Three lower bounds compared for a well between two plateaus

(a) A particle on the line has H = −d²/dx² + V with V = 12 tanh⁴x + (1/2) tanh x (ħ²/2m = 1). E₀ is its lowest energy. Bound E₀ by a solvable potential, by a factorization and by Temple's inequality.
(b) As in (a), with V = 12 tanh⁴x + 2 tanh x.

Bounds are rounded outwards (lower ones down, upper ones up), and energy variances are rounded up. Gaps, percentages and ratios of misses come from the rounded numbers as printed.

(a) Put t = tanh x ∈ (−1, 1), so that t′ = 1 − t² and V = 12t⁴ + t/2, which tends to 23/2 on the left and 25/2 on the right.

The Rosen–Morse potential V₀ = 6t² + t/2 has levels eₙ = 6 − (2 − n)² − (1/16)/(2 − n)² while 2 − n > 1/2, and a continuum from 11/2. Since
  V − V₀ + 3/4 = 12t⁴ − 6t² + 3/4 = 12(t² − 1/4)² ≥ 0
min–max gives E₀ ≥ 127/64 − 3/4 = 79/64.

For real W(x), integrating ‖ψ′ + Wψ‖² by parts gives H = A†A + U, with A = d/dx + W and U = V + W′ − W². As A†A ≥ 0, E₀ ≥ inf U, and a number lies under U if the difference can be written with no negative term. With W = bt³ + at, U = −b²t⁶ + (−2ab − 3b + 12)t⁴ + (−a² − a + 3b)t² + t/2 + a, and inf U is largest near a = 1.66 and b = 1.49. For W = 3t³/2 + 13t/8,
  W′ = −9t⁴/2 + 23t²/8 + 13/8 and W² = 9t⁶/4 + 39t⁴/8 + 169t²/64
  U = −9t⁶/4 + 21t⁴/8 + 15t²/64 + t/2 + 13/8
  U − 3/2 = −9t⁶/4 + 21t⁴/8 + 15t²/64 + t/2 + 1/8 = (t + 1/3)²[(t + 1)[(1 − t)[(9/4)(t − 1/3)² + 1/8] + 1/12] + 295/576] + (t/96 + 89/5184) ≥ 0
so E₀ ≥ 3/2 = 1.5.

Let E₁ be the bottom of the rest of the spectrum. The Rosen–Morse potential V₀ = 12t² + t/2 has levels eₙ = 12 − (3 − n)² − (1/16)/(3 − n)² while 3 − n > 1/2, and a continuum from 23/2. Since
  V − V₀ + 3 = 12t⁴ − 12t² + 3 = 12(t² − 1/2)² ≥ 0
min–max gives E₁ ≥ 511/64 − 3 = 319/64 > 24/5. If E₁ ≥ ρ, then (H − E₀)(H − ρ) ≥ 0, so a state of mean energy η < ρ and variance σ² gives Temple's bounds η − σ²/(ρ − η) ≤ E₀ ≤ η.

For ψ = φ = (sech x)^(5/2), (H − 5/2)ψ = (12t⁴ − 35t²/4 + t/2)φ. Averaging over the normalized φ², (n + 5)⟨tⁿ⁺¹⟩ = n⟨tⁿ⁻¹⟩, so ⟨t⟩ = 0, ⟨t²⟩ = 1/6, ⟨t³⟩ = 0, ⟨t⁴⟩ = 1/16, ⟨t⁵⟩ = 0, ⟨t⁶⟩ = 1/32 and ⟨t⁸⟩ = 7/384. Then
  (ψ, (H − 5/2)ψ) = ⟨12t⁴ − 35t²/4 + t/2⟩ = 3/4 − 35/24 = −17/24
  ‖(H − 5/2)ψ‖² = ⟨144t⁸ − 210t⁶ + 12t⁵ + 1225t⁴/16 − 35t³/4 + t²/4⟩ = 21/8 − 105/16 + 1225/256 + 1/24 = 683/768
so η = 5/2 − 17/24 = 43/24 and σ² = 683/768 − (17/24)² = 893/2304. Thus E₀ ≥ 43/24 − (893/2304)/(24/5 − 43/24) = 1011/608 > 1.662.

So 1.662 ≤ E₀ ≤ 1.792, a gap of 7.1% of the zero-point energy (1.84). Numerically (uncertified) E₀ ≈ 1.7599. On the same scale the lower bounds 1.234, 1.500 and 1.662 miss it by 29%, 14% and 5.3%, and the upper by 1.7%. Here Temple's inequality comes 0.2599/0.0979 ≈ 2.7 times closer than the factorization.

(b) Put t = tanh x ∈ (−1, 1), so that t′ = 1 − t² and V = 12t⁴ + 2t, which tends to 10 on the left and 14 on the right.

The Rosen–Morse potential V₀ = 6t² + 2t has levels eₙ = 6 − (2 − n)² − 1/(2 − n)² while 2 − n > 1, and a continuum from 4. Since
  V − V₀ + 3/4 = 12t⁴ − 6t² + 3/4 = 12(t² − 1/4)² ≥ 0
min–max gives E₀ ≥ 7/4 − 3/4 = 1.

With W = kt³ + bt + a, U = −k²t⁶ + (−2bk − 3k + 12)t⁴ − 2akt³ + (−b² − b + 3k)t² + (2 − 2ab)t + b − a², and inf U is largest near a = 0.464, b = 1.83 and k = 1.25. For W = 5t³/4 + 9t/5 + 9/20,
  W′ = −15t⁴/4 + 39t²/20 + 9/5 and W² = 25t⁶/16 + 9t⁴/2 + 9t³/8 + 81t²/25 + 81t/50 + 81/400
  U = −25t⁶/16 + 15t⁴/4 − 9t³/8 − 129t²/100 + 19t/50 + 639/400
  U − 7/5 = (t + 2/5)²[(t − 3/5)²[(1 − t)(25t/16 + 35/16) + 5/8] + (489/2800 − t/8)] + (4/175)(t + 23/40)² ≥ 0
so E₀ ≥ 7/5 = 1.4.

The Rosen–Morse potential V₀ = 12t² + 2t has levels eₙ = 12 − (3 − n)² − 1/(3 − n)² while 3 − n > 1, and a continuum from 10. Since
  V − V₀ + 3 = 12t⁴ − 12t² + 3 = 12(t² − 1/2)² ≥ 0
min–max gives E₁ ≥ 31/4 − 3 = 19/4.

For ψ = φ = e^(−x/2) (sech x)^(5/2), (H − 9/4)ψ = (12t⁴ − 35t²/4 − t/2)φ. Averaging over the normalized φ², (n + 5)⟨tⁿ⁺¹⟩ = n⟨tⁿ⁻¹⟩ − ⟨tⁿ⟩, so ⟨t⟩ = −1/5, ⟨t²⟩ = 1/5, ⟨t³⟩ = −3/35, ⟨t⁴⟩ = 3/35, ⟨t⁵⟩ = −1/21, ⟨t⁶⟩ = 1/21 and ⟨t⁸⟩ = 1/33. Then
  (ψ, (H − 9/4)ψ) = ⟨12t⁴ − 35t²/4 − t/2⟩ = 36/35 − 7/4 + 1/10 = −87/140
  ‖(H − 9/4)ψ‖² = ⟨144t⁸ − 210t⁶ − 12t⁵ + 1225t⁴/16 + 35t³/4 + t²/4⟩ = 48/11 − 10 + 4/7 + 105/16 − 3/4 + 1/20 = 4913/6160
so η = 9/4 − 87/140 = 57/35 and σ² = 4913/6160 − (87/140)² < 0.412. Thus E₀ ≥ 57/35 − 0.412/(19/4 − 57/35) > 1.496.

So 1.496 ≤ E₀ ≤ 1.629, a gap of 6.3% of the zero-point energy (2.12). Numerically (uncertified) E₀ ≈ 1.5959. On the same scale the lower bounds 1.000, 1.400 and 1.496 miss it by 28%, 9.2% and 4.7%, and the upper by 1.6%. Here Temple's inequality comes 0.1959/0.0999 ≈ 2.0 times closer than the factorization.